Three different atoms in a one-dimensional trap

Atoms A, B and C of masses 1, 6 and 6 move on a continuous line, each in a harmonic trap with ħ = ω = 1. Pairs repel by gδ(x − x′), with g(AB) = 0.5, g(AC) = 10 and g(BC) = 3. E is the third level of even parity of the internal motion, without the centre of mass's ½.

Bounds are rounded outwards (lower ones down, upper ones up). Gaps come from the printed numbers.

In mass-scaled coordinates this is a plane oscillator, where a pair of reduced mass μ makes a δ line of strength γ = g√μ: 0.5√(6/7) = 0.46291 for AB, 10√(6/7) = 9.2582 for AC and 3√3 = 5.1962 for BC. Each ordering fills a wedge of angle φ, with cos²φ = (6/7) × (6/7)/1² = 36/49 (31.00°) for BAC, cos²φ = (6/7) × 3/6² = 1/14 (74.50°) for ABC and cos²φ = (6/7) × 3/6² = 1/14 (74.50°) for ACB. Free levels are 1, 3, 3, 3, 5, 5, 5, 5, …, and hard cores on all three pairs give 3 + 180°/74.50° in ABC, so 3 ≤ E ≤ 5.417.

In the free states with (2, 0), (1, 1) and (0, 2) quanta along and across AB, √π V = 0.46291 × [[1, 0, 0], [0, 0, 0], [0, 0, 1/2]] + 9.2582 × [[0.5750, 0.3759, 0.2924], [0.3759, 0.5848, −0.0637], [0.2924, −0.0637, 0.3403]] + 5.1962 × [[171/392, 0.1431, 39/392], [0.1431, 39/196, −0.3252], [39/392, −0.3252, 339/392]] ≈ [[8.053, 4.224, 3.224], [4.224, 6.448, −2.280], [3.224, −2.280, 7.876]], with eigenvalues 0.852, 9.549 and 11.976, so first order estimates 3 + 9.549/√π = 8.387, beyond even the hard-core value.

Weinstein weakens each line by letting it act on only n Hermite modes. With G their free resolvent, each negative eigenvalue of 1/γ + G(ε) is a level lifted above ε. Take ε = 3.49 and the mode exp(−x²/2), which leaves 2.99 for the motion across. On one line G = Γ(−1.245)/2Γ(−0.745) = −0.41922. Between lines √π G = Σⱼ C(2j, j) 4⁻ʲ cos²ʲφ/(2j + 1 − ε):
AB and AC: −1/2.49 − (18/49)/0.49 + (486/2401)/1.51 + 0.124/3.51 + 0.0797/5.51 + …, so the whole series gives G = −0.53675
AB and BC: −1/2.49 − (1/28)/0.49 + (3/1568)/1.51 + 0.000114/3.51 + 7.12×10⁻⁶/5.51 + …, so G = −0.26697
AC and BC: −1/2.49 − (1/28)/0.49 + (3/1568)/1.51 + 0.000114/3.51 + 7.12×10⁻⁶/5.51 + …, so G = −0.26697.
On AB, AC and BC, 1/γ + G = [[2.16025 − 0.41922, −0.53675, −0.26697], [−0.53675, 0.10801 − 0.41922, −0.26697], [−0.26697, −0.26697, 0.19245 − 0.41922]], with eigenvalues −0.681, −0.0076 and 1.89. Of four free levels under 3.49, two can stay, so E ≥ 3.49. At 3.54, [[1.805, −0.490, −0.259], [−0.490, −0.247, −0.259], [−0.259, −0.259, −0.163]] lifts one of four, too few.

Rayleigh–Ritz with polynomials in each wedge's polar coordinates gives upper bounds. Gaps are relative to the shift from 3, about 1.45.
n | trial functions | lower | upper | gap | time
1 | hard cores | 3.49 | 5.42 | 133% | 70 ms
2 | 19 | 4.26 | 4.68 | 29% | 70 ms
4 | 61 | 4.45416 | 4.45509 | 0.064% | 90 ms
8 | 127 | 4.45477 | 4.45489 | 0.0083% | 0.15 s
16 | 271 | 4.454859 | 4.454888 | 0.0020% | 0.40 s
32 | 433 | 4.4548794 | 4.4548877 | 0.00057% | 1.5 s
So 4.4548794 ≤ E ≤ 4.4548877. Eight modes give 4.235 without AB (whose trial ⟨V⟩ is 0.203), 3.856 without AC (whose trial ⟨V⟩ is 0.091) and 3.890 without BC (whose trial ⟨V⟩ is 0.102).

The same methods enclose the other low levels of this symmetry.
level | free | bounds (lower at n = 8) | all cores hard
lowest | 1 | [2.7132, 2.7146] | 1 + 180°/74.50° ≈ 3.416 in ABC
second | 3 | [3.26199, 3.26212] | 1 + 180°/74.50° ≈ 3.416 in ACB
fourth | 3 | [4.6432, 4.6475] | 3 + 180°/74.50° ≈ 5.416 in ACB
fifth | 5 | [5.24038, 5.24075] | 1 + 360°/74.50° ≈ 5.832 in ABC
sixth | 5 | [5.593936, 5.593943] | 1 + 360°/74.50° ≈ 5.832 in ACB

Scaling all couplings:
g(AB), g(AC), g(BC) | lower at n = 16 | upper
0.05, 1, 0.3 | 3.453538 | 3.453556
0.25, 5, 1.5 | 4.1713146 | 4.1713201
1, 20, 6 | 4.73918 | 4.73932
5, 100, 30 | 5.23160 | 5.23190